The mean square radius and inner probability of a quark pair in the Cornell potential, for l = 0

One particle moves in the 3D continuum with H = −½∇² + V, where V = −1/r + r. Its lowest state with angular momentum l = 0 is ψ, with energy E₀. Enclose the mean square radius ⟨r²⟩ and the inner probability P that r < 3/2, using trial functions that are exp(−κr) times a polynomial of n terms. Bounds are rounded outwards. Widths are taken from the printed bounds; other table entries, intermediate steps and diagnostics use unrounded values.

The bound τ is rounded up, except where it multiplies another number. The table's energies E are rounded up too.

As r is convex in 1/r, it lies above its tangent at r = 4/3, 8/3 − 16/(9r). So V ≥ 8/3 − 25/(9r), and the second l = 0 level is at least β = 8/3 − (25/9)²/8 = 1103/648 ≈ 1.702.

Take the radial trial function φ = (1 + r)g, with g = exp(−2r). Averages over the density g²r² are [rᵏ] = (k + 2)!/(2×4ᵏ). Hφ = hg, with h = 1 − r + r². The squared norm is 1 + 3/2 + 3/4 = 13/4, while [(1 + r)h] = 1 + 15/16 = 31/16 = 1.9375 and [h²] = 1 − 3/2 + 9/4 − 15/8 + 45/32 = 41/32 = 1.28125. So E ≈ 0.59615, which before rounding leaves the variance σ² ≈ 0.038831. By Temple and Eckart, φ's angle to ψ has tan θ ≤ τ = σ/(β − E) = 0.19706/1.1060 ≈ 0.1782.

A small angle alone does not bound an unbounded A. But expanding ⟨ψ|A|φ⟩ about either state shows that their means differ by at most τ(Δ + Δ_ψ), where Δ and Δ_ψ are the standard deviations of A in φ and ψ. For A = r², φ has ⟨A⟩ = 129/104 ≈ 1.240 and ⟨A²⟩ = 45/13, so Δ = 1.387. The gap limits ψ's spread: Aψ's excited part has the energy ½⟨A′²⟩, so Δ_ψ² ≤ ⟨A′²⟩/(2(β − E)) = 1.808⟨r²⟩. The unknown X = ⟨r²⟩ then obeys X ≤ 1.487 + 0.2396√X, so X ≤ 1.810. From below, A ≥ 0 is enough (Weinhold): ⟨A⟩ ≥ ⟨ψ|A|φ⟩²/1.240 ≥ (1.240 − 0.1782×1.387)²/(1.240(1 + τ²)) ≈ 0.7709.

In φ, P = 1 − (811/13) exp(−6) ≈ 0.8454 = sin²(1.167). A projector's angle changes by at most θ ≤ 0.1764, so P lies in [0.699, 0.949].

Each row takes the round κ with the least τ, in a range set by a numerical estimate of ⟨r⟩, with round coefficients up to n = 2 and Ritz vectors beyond, all evaluated in exact rationals. The times leave out the search:
n | κ | ms | E | σ | τ | ⟨r²⟩ in φ | in ψ | P in φ | in ψ
1 | 7/5 | 0.4 | 0.651429 | 0.544 | 0.519 | 1.531 | [0.16, 3.92] | 0.7898 | [0.33, 1.00]
2 | 2 | 0.4 | 0.596154 | 0.197 | 0.179 | 1.240 | [0.77, 1.81] | 0.8454 | [0.699, 0.949]
3 | 8/3 | 1 | 0.578748 | 0.0650 | 0.0579 | 1.038 | [0.91, 1.19] | 0.8906 | [0.852, 0.924]
4 | 9/4 | 2 | 0.578010 | 0.0216 | 0.0193 | 1.019 | [0.978, 1.065] | 0.8947 | [0.882, 0.907]
6 | 3 | 2 | 0.577923 | 0.00462 | 0.00411 | 1.016 | [1.007, 1.027] | 0.8957 | [0.8931, 0.8982]
8 | 11/3 | 3 | 0.577922 | 0.000240 | 0.000214 | 1.01628 | [1.01584, 1.01680] | 0.89569 | [0.89555, 0.89582]
12 | 11/3 | 7 | 0.577922 | 7.30×10⁻⁶ | 6.50×10⁻⁶ | 1.016285 | [1.016271, 1.016301] | 0.8956854 | [0.8956814, 0.8956894]

The last intervals are 0.0030% and 0.00089% of their middles wide. Finite differences (uncertified) give ⟨r²⟩ = 1.016 and P = 0.8957, and the rest of the spectrum from 2.45, so β keeps 60% of the gap. The worked φ's true tan θ is 0.097, against 0.18. For ⟨r²⟩, the true Δ_ψ is 1.03, against the last row's bound of 1.35.